Saturation field of competing exchange on a modulated checkerboard lattice, J = (−1, 0.8, 0.5, 1)

Spins 1/2 sit on an infinite checkerboard lattice with a periodic pattern of couplings. Its 2D cell has two sites (A, B), and A(0,1) is A shifted by (0,1) cells. Each cell's six bonds form four symmetry classes:
class 1, J₁ = −1: A–A(0,1) (making chains)
class 2, J₂ = 0.8: A–B(0,−1), A–B(1,−1) (making chains)
class 3, J₃ = 0.5: A–B, A–B(1,0) (making chains)
class 4, J₄ = 1: B–B(1,0) (making chains)
H = Σ J Sᵢ·Sⱼ − h Σ Sᶻᵢ counts each bond once, with ħ = 1. Bound h*, the least h at which the fully polarized state is a ground state.

Bounds are rounded outwards (lower ones down, upper ones up), and a tiny safety margin can shift even round values. Gaps come from the printed bounds.

Let p₁, p₂, p₃, p₄ average the singlet projector Π = 1/4 − S·S by class, and n average ν = 1/2 − Sᶻ. A cell's energy exceeds the polarized state's by p₁ − 1.6 p₂ − p₃ − p₄ + 2hn. Since 0 ≤ Πᵢⱼ ≤ νᵢ + νⱼ, and the antiferromagnetic couplings sum to 2.6 at A and 4.6 at B, h* ≤ 4.6.

Give a magnon, or one flipped spin, the amplitudes u = 0, 1 on A, B, changing sign with each step along the first axis. A bond's Π is then (Δu)²/2, and by class Σ(Δu)² is 0, 2 × 1² = 2, 2 × 1² = 2 and 4. So h* ≥ (0.8 × 2 + 0.5 × 2 + 4)/(2 × 1) = 33/10 = 3.3.

A search for compact bound states of two, three or four magnons found none that beats one magnon.

Spread the coefficients of p₁ − 1.6 p₂ − p₃ − p₄ + 2hn over a cluster to make an operator W, perhaps with added terms whose weights cancel over equivalent places. If W ≥ 0, then summing its symmetry copies shows that no state lies below the polarized one, so h* ≤ h. Here is one of 12 clusters tried with tuned weights, the best trade-off of bound and simplicity in its size range:
I, A with three of its six neighbours and two further sites: A, A(0,1), B, B(1,0), A(1,0), A(−1,0)
The table has the best h at which a search by Newton's method certified each, to 0.001, with the number of free weights in brackets.
cluster | sites | equal weights | tuned weights | added pair terms | added three-site terms | gap relative to 3.300 | seconds
I | 6 | 3.584 | 3.301 (3) | 3.301 (5) | 3.301 (6) | 0.030% | 1

At h = 3.31, number the sites of I from 1 to 6 and share out these weights evenly:
Π, class 1, total 1: 1 over 1–2
Π, class 2, total −1.6: −1.6 over 2–3, 2–4
Π, class 3, total −1: −1 over 1–3, 1–4; 0 over 3–6, 4–5
Π, class 4, total −1: −1 over 3–4
ν, A sites, total 3.31: 0.9 over 1; 1.3 over 2; 1.11 over 5, 6
ν, B sites, total 3.31: 3.31 over 3, 4
With 1 to 6 flipped spins, W's lowest levels are 0.0050, 0.55, 1.1, 1.7, 3.3, 6.6. Interval Cholesky factorization proves W ≥ 0.0049 outside the polarized state, where it vanishes, so h* ≤ 3.31. The table's 3.301 comes from a separate certificate at that h, with the weights tuned to seven decimals.

The best upper bound is the table's entry for I with tuned weights, whose certificate isn't printed. So 3.300 ≤ h* ≤ 3.301. The two sides are only 0.001 apart.